Magnetization steps of spins 3/2 on a hexagonal prism

All 12 sites have spin s = 3/2. H = Σ J Sᵢ·Sⱼ over 18 bonds:
J = 1 on the path 1–2–…–6, the path 7–8–…–12, 1–6, 1–7, 2–8, 3–9, 4–10, 5–11, 6–12, 7–12
Bound the lowest energy E(S) of each total spin. With M the total Sᶻ, which M are provably the ground state's in H − hM?

Bounds on E(S) are rounded outwards (lower ones down, upper ones up). Gaps, steps and percentages come from the printed numbers.

The polarized state has E(18) = 18×2.25 = 40.5. A magnon Σ uᵢS⁻ᵢ lowers this by ε if εuᵢ = Σⱼ J sⱼ(uᵢ − uⱼ). Here Σⱼ J sⱼ is 4.5 on every site, which leads to ε(ε − 3/2)²(ε − 3)(ε − 9/2)⁴(ε − 6)(ε − 15/2)²(ε − 9) = 0. The largest ε is 9. With each spin split into 2s spins 1/2, magnons are bosons whose hard cores and SᶻSᶻ repulsion (J > 0) only raise the energy, so E(18 − k) ≥ 40.5 − 9k, and ε is the saturation field. A mode with this ε has u = 1 on {1,3,5,8,10,12} and −1 on {2,4,6,7,9,11}.

For S = 4, split H − 2M into solvable pieces and their symmetry images, whose minima add up to a lower bound. S(A) sums the spins on the sites A, and a ⊗ b → c gives the sizes of two spins and of their sum. M′ is a piece's own M:
  0.25 S₁·S(2,6) is least at 3/2 ⊗ 3 → 3/2: 0.25×(−6) = −1.5 [12 images]
  0.5 S(1,8)·S(2,7) − M′ is least at 3 ⊗ 3 → 1: 0.5×(−11) − 1×1 = −6.5 [6 images]
Bonds in several pieces get their full J: 0.5 + 2×0.25 = 1 on 1–2; 2×0.5 = 1 on 1–7 (and bonds equivalent by symmetry). The pieces' fields total 2×1 = 2 on every site. The sum is −12×1.5 − 6×6.5 = −57, so at M = S, E(S) ≥ −57 + 2S.

A moment bound minimizes ⟨H⟩ requiring only ⟨O†O⟩ ≥ 0 for spin polynomials O of a given degree (at degree 3, scalars and vectors on connected sites), and that S² acts as S(S+1) in the moments used. From degree 2 it also uses two facts about a sector's lowest state: ⟨[H, Sᵢ·Sⱼ×Sₖ]⟩ = 0, and ⟨[O, [H, O]]⟩ ≥ 0 for O = Σ c Sᵢ·Sⱼ. At S = 4 the sizes are 7 (<0.1 s), 135 (0.1 s) and 567 (0.5 s) moments. Certified bounds on E(S), with the pieces retuned for each S:
S | multiplets | magnons ≥ | pieces ≥ | degree 1 ≥ | degree 2 ≥ | degree 3 ≥ | trial ≤
17 | 11 | 31.500 | 31.500 | 8.999 | 31.275 | 31.499 | 31.500
16 | 66 | 22.500 | 22.500 | 0.499 | 22.553 | 22.862 | 22.910
15 | 286 | 13.500 | 13.500 | −7.501 | 14.332 | 14.703 | 14.776
14 | 989 | 4.500 | 5.500 | −15.001 | 6.612 | 7.024 | 7.113
13 | 2871 | −4.500 | −2.500 | −22.001 | −0.605 | −0.172 | −0.072
12 | 7216 | −13.500 | −10.500 | −28.501 | −7.316 | −6.878 | −6.771
11 | 16,016 | −22.500 | −16.500 | −34.501 | −13.521 | −13.091 | −12.980
10 | 31,812 | −31.500 | −22.500 | −40.001 | −19.218 | −18.806 | −18.694
9 | 57,068 | −40.500 | −28.500 | −45.001 | −24.406 | −24.022 | −23.910
8 | 93,016 | −49.500 | −33.500 | −49.501 | −29.082 | −28.733 | −28.624
7 | 138,216 | −58.500 | −38.500 | −53.501 | −33.244 | −32.936 | −32.831
6 | 187,396 | −67.500 | −43.500 | −57.001 | −36.892 | −36.627 | −36.527
5 | 231,308 | −76.500 | −46.500 | −60.001 | −40.023 | −39.801 | −39.708
4 | 258,192 | −85.500 | −49.000 | −62.501 | −42.636 | −42.453 | −42.369
3 | 256,816 | −94.500 | −49.500 | −64.501 | −44.728 | −44.577 | −44.505
2 | 220,286 | −103.500 | −49.500 | −66.001 | −46.296 | −46.169 | −46.112
1 | 149,226 | −112.500 | −49.500 | −67.001 | −47.339 | −47.227 | −47.186
0 | 52,844 | −121.500 | −49.500 | −67.501 | −47.859 | −47.744 | −47.723

Relative to the spectrum's width, about 40.5 + 47.723 = 88.223, the worst gaps to the trial energies are 84% for magnons (at S = 0), 7.9% for pieces (at S = 6), 26% for degree 1 (at S = 17), 0.62% for degree 2 (at S = 12) and 0.13% for degree 3 (at S = 9).

M = S is lowest wherever its trial energy − hS is below the lower bound − hS′ of every other spin S′. That proves these steps below saturation:
  M = 0 between h = 0 and −47.227 + 47.723 = 0.496
  M = 1 between h = −47.186 + 47.744 = 0.558 and −46.169 + 47.186 = 1.017
  M = 2 between h = −46.112 + 47.227 = 1.115 and −44.577 + 46.112 = 1.535
  M = 3 between h = −44.505 + 46.169 = 1.664 and −42.453 + 44.505 = 2.052
  M = 4 between h = −42.369 + 44.577 = 2.208 and −39.801 + 42.369 = 2.568
  M = 5 between h = −39.708 + 42.453 = 2.745 and −36.627 + 39.708 = 3.081
  M = 6 between h = −36.527 + 39.801 = 3.274 and −32.936 + 36.527 = 3.591
  M = 7 between h = −32.831 + 36.627 = 3.796 and −28.733 + 32.831 = 4.098
  M = 8 between h = −28.624 + 32.936 = 4.312 and −24.022 + 28.624 = 4.602
  M = 9 between h = −23.91 + 28.733 = 4.823 and −18.806 + 23.91 = 5.104
  M = 10 between h = −18.694 + 24.022 = 5.328 and −13.091 + 18.694 = 5.603
  M = 11 between h = −12.98 + 18.806 = 5.826 and −6.878 + 12.98 = 6.102
  M = 12 between h = −6.771 + 13.091 = 6.32 and −0.172 + 6.771 = 6.599
  M = 13 between h = −0.072 + 6.878 = 6.806 and 7.024 + 0.072 = 7.096
  M = 14 between h = 7.113 + 0.172 = 7.285 and 14.703 − 7.113 = 7.59
  M = 15 between h = 14.776 − 7.024 = 7.752 and 22.862 − 14.776 = 8.086
  M = 16 between h = 22.91 − 14.703 = 8.207 and 31.5 − 22.91 = 8.59
  M = 17 between h = 31.5 − 22.862 = 8.638 and 40.5 − 31.5 = 9
The widest of these, at M = 0, spans 5.5% of the saturation field. The graph is bipartite, so Lieb–Mattis gives S = 0 at h = 0 without any numerics.